Order of two Bloch levels at k = (1, 0, 1/2) in a base-centred orthorhombic lattice with space group C222

A particle in the infinite continuum has H = −∇² + V, with

V = 0.3 C₁ − 0.4 C₂ + 0.4 C₃
C₁ = cos z
C₂ = cos x cos y
C₃ = sin x sin y sin 2z

The coordinates are the phases bᵢ·r of the conventional cell's reciprocal basis, so ∇² = ∂x² + 1.5∂y² + 0.5∂z², with energies in units of ħ²b₁²/2m. Reciprocal vectors G = (h, j, l) have integer entries with h + j even, and |G|² = h² + 1.5j² + 0.5l².

At Bloch vector k = (1, 0, 1/2), sector A is even under (x, y, z) → (−x, y, −z), and odd under (−x, −y, z). Sector B is even under (−x, y, −z) and (−x, −y, z). Bound their lowest levels, E_A and E_B, and Δ = E_B − E_A.

Bounds are rounded outwards (lower ones down, upper ones up). Percentages and bounds on Δ come from the printed numbers.

Term by term V ≥ −(0.3×1 + 0.4×1 + 0.4×1) = −1.1, and subdividing the cell proves V ≥ v = −0.701.

Sector A has symmetrized waves of kinetic energy 1.125, 1.625, 2.125, …, of which 13 are needed.

function | kinetic energy t | mean square
f₁ = sin x sin(z/2) | 1.125 | 1/4
f₂ = sin y cos(z/2) | 1.625 | 1/4
f₃ = sin x sin(3z/2) | 2.125 | 1/4
f₄ = sin y cos(3z/2) | 2.625 | 1/4
f₅ = sin x sin(5z/2) | 4.125 | 1/4
f₆ = sin y cos(5z/2) | 4.625 | 1/4
f₇ = sin 2x cos y sin(z/2) | 5.625 | 1/8
f₈ = cos 2x sin y cos(z/2) | 5.625 | 1/8
f₉ = sin 2x cos y sin(3z/2) | 6.625 | 1/8
f₁₀ = cos 2x sin y cos(3z/2) | 6.625 | 1/8
f₁₁ = sin y cos(7z/2) | 7.625 | 1/4
f₁₂ = cos 2x sin y cos(5z/2) | 8.625 | 1/8
f₁₃ = cos 2x sin y cos(7z/2) | 11.625 | 1/8

C₁f₁ = −(1/2) f₁ + (1/2) f₃
C₂f₁ = (1/2) f₇
C₃f₁ = (1/4) f₄ − (1/4) f₆ − (1/4) f₁₀ + (1/4) f₁₂
Vf₁ = −0.15 f₁ + 0.15 f₃ + 0.1 f₄ − 0.1 f₆ − 0.2 f₇ − 0.1 f₁₀ + 0.1 f₁₂
C₁f₃ = (1/2) f₁ + (1/2) f₅
C₂f₃ = (1/2) f₉
C₃f₃ = (1/4) f₂ − (1/4) f₈ − (1/4) f₁₁ + (1/4) f₁₃
Vf₃ = 0.15 f₁ + 0.1 f₂ + 0.15 f₅ − 0.1 f₈ − 0.2 f₉ − 0.1 f₁₁ + 0.1 f₁₃

So f₁ has energy θ = 1.125 − 0.15 = 0.975, and squared couplings (after normalization) w₃ = 0.15² = 0.0225, w₄ = 0.1² = 0.01, w₆ = 0.1² = 0.01, w₇ = 0.2²/2 = 0.02, w₁₀ = 0.1²/2 = 0.005 and w₁₂ = 0.1²/2 = 0.005. Orthogonal to f₁ and f₃, H ≥ t + v ≥ 1.625 − 0.701 = 0.924. So E = 0.9097 is a lower bound if the Schur complement of H − E on f₁ and f₃ is nonnegative. Each other function lowers that by at most the product of its couplings over t + v − E, which leaves 1/4 × [[a, b], [b, c]], with
a = 0.0653 − 0.01/1.0143 − 0.01/3.0143 − 0.02/4.0143 − 0.005/5.0143 − 0.005/7.0143 ≥ 0.04543
c = 1.2153 − 0.01/0.0143 − 0.0225/2.5143 − 0.005/4.0143 − 0.02/5.0143 − 0.01/6.0143 − 0.005/10.0143 ≥ 0.49965
b = 0.15
As a > 0 and ac ≥ b², E_A ≥ 0.9097. From above, f₁ + u f₃ has energy (0.975 + 0.3 u + 2.125 u²)/(1 + u²), and u = −0.13 gives E_A ≤ 0.9558.

Sector B starts at t = 1.125, 1.625, 2.125, …, of which ten are needed.

function | t | mean square
g₁ = cos x cos(z/2) | 1.125 | 1/4
g₂ = cos y cos(z/2) | 1.625 | 1/4
g₃ = cos x cos(3z/2) | 2.125 | 1/4
g₄ = cos y cos(3z/2) | 2.625 | 1/4
g₅ = cos 2x cos y cos(z/2) | 5.625 | 1/8
g₆ = sin 2x sin y sin(3z/2) | 6.625 | 1/8
g₇ = cos x cos 2y cos(z/2) | 7.125 | 1/8
g₈ = sin x sin 2y sin(3z/2) | 8.125 | 1/8
g₉ = sin 2x sin y sin(5z/2) | 8.625 | 1/8
g₁₀ = sin x sin 2y sin(5z/2) | 10.125 | 1/8

C₁g₁ = (1/2) g₁ + (1/2) g₃
C₂g₁ = (1/2) g₂ + (1/2) g₅
C₃g₁ = (1/4) g₆ + (1/4) g₉
Vg₁ = 0.15 g₁ − 0.2 g₂ + 0.15 g₃ − 0.2 g₅ + 0.1 g₆ + 0.1 g₉
C₁g₂ = (1/2) g₂ + (1/2) g₄
C₂g₂ = (1/2) g₁ + (1/2) g₇
C₃g₂ = (1/4) g₈ + (1/4) g₁₀
Vg₂ = −0.2 g₁ + 0.15 g₂ + 0.15 g₄ − 0.2 g₇ + 0.1 g₈ + 0.1 g₁₀

Here θ = 1.125 + 0.15 = 1.275, and w₂ = 0.2² = 0.04, w₃ = 0.15² = 0.0225, w₅ = 0.2²/2 = 0.02, w₆ = 0.1²/2 = 0.005 and w₉ = 0.1²/2 = 0.005. Keeping g₁ and g₂, with E = 1.127 below 2.125 − 0.701:
a = 0.148 − 0.0225/0.297 − 0.02/3.797 − 0.005/4.797 − 0.005/6.797 ≥ 0.0651
c = 0.648 − 0.0225/0.797 − 0.02/5.297 − 0.005/6.297 − 0.005/8.297 ≥ 0.6145
b = −0.2
As a > 0 and ac ≥ b², E_B ≥ 1.127. From above, g₁ + u g₂ has energy (1.275 − 0.4 u + 1.775 u²)/(1 + u²), and u = 0.35 gives E_B ≤ 1.205.

So far 0.1712 ≤ Δ ≤ 0.2953, which already puts A lower. Now let P project on a sector's n functions of least kinetic energy, listed above or not. Ritz's upper bound ignores the rest. Schur's lower bound keeps the couplings to them, but lowers V to −0.701 among them. Aronszajn's lowers W = V + 0.701 ≥ 0 to WP(PWP)⁻¹PW, and also bounds the second level, which Temple's inequality needs.

sector | n | Ritz (upper) | Schur | Aronszajn | Temple | (upper − best lower)/splitting | time
A | 1 | 0.975 | 0.911 | 0.917 | no bound | 25% | 5 ms
A | 3 | 0.956 | 0.934 | 0.935 | 0.885 | 9.0% | 4 ms
A | 8 | 0.9418 | 0.9398 | 0.9398 | 0.9276 | 0.86% | 5 ms
A | 18 | 0.940003 | 0.939980 | 0.939980 | 0.939708 | 0.0099% | 5 ms
A | 41 | 0.93998288 | 0.93998197 | 0.93998198 | 0.93996427 | 0.00039% | 9 ms
B | 1 | 1.28 | 0.82 | 0.86 | no bound | 180% | 4 ms
B | 3 | 1.184 | 1.167 | 1.169 | 1.119 | 6.4% | 4 ms
B | 8 | 1.1752 | 1.1727 | 1.1728 | 1.1547 | 1.0% | 5 ms
B | 18 | 1.173178 | 1.173097 | 1.173098 | 1.172095 | 0.034% | 6 ms
B | 41 | 1.17310408 | 1.17310354 | 1.17310354 | 1.17309033 | 0.00023% | 9 ms

Hence 0.23312066 ≤ Δ ≤ 0.23312210, and A is lower. Among all the levels at this k (uncertified), E_A is band 2 and E_B is band 3.

First-order perturbation theory gives Δ = 0.3. Second order gives 0.975 − 0.0225/1 − 0.01/1.5 − 0.01/3.5 − 0.02/4.5 − 0.005/5.5 − 0.005/7.5 ≈ 0.9370 for A, which is provably too low, by about 1.3% of |Δ|. For B it gives 1.275 − 0.04/0.5 − 0.0225/1 − 0.02/4.5 − 0.005/5.5 − 0.005/7.5 ≈ 1.1665, which is provably too low, by about 2.8% of |Δ|.

Against E_B ≈ 1.173104, at n = 8 the Ritz value, 1.175130, is 0.002026 too high and the Schur bound, 1.172797, is 0.000307 too low. The omitted part of the state has mean kinetic energy 7.3 and mean potential 0.11 (uncertified), where the bound assumes −0.701. Giving every omitted function the least of their kinetic energies, 6.625, makes the Schur bound 1.172392, which multiplies its error by 2.3. Using the floor −1.1 instead makes the Schur bound 1.172611, which multiplies its error by 1.6.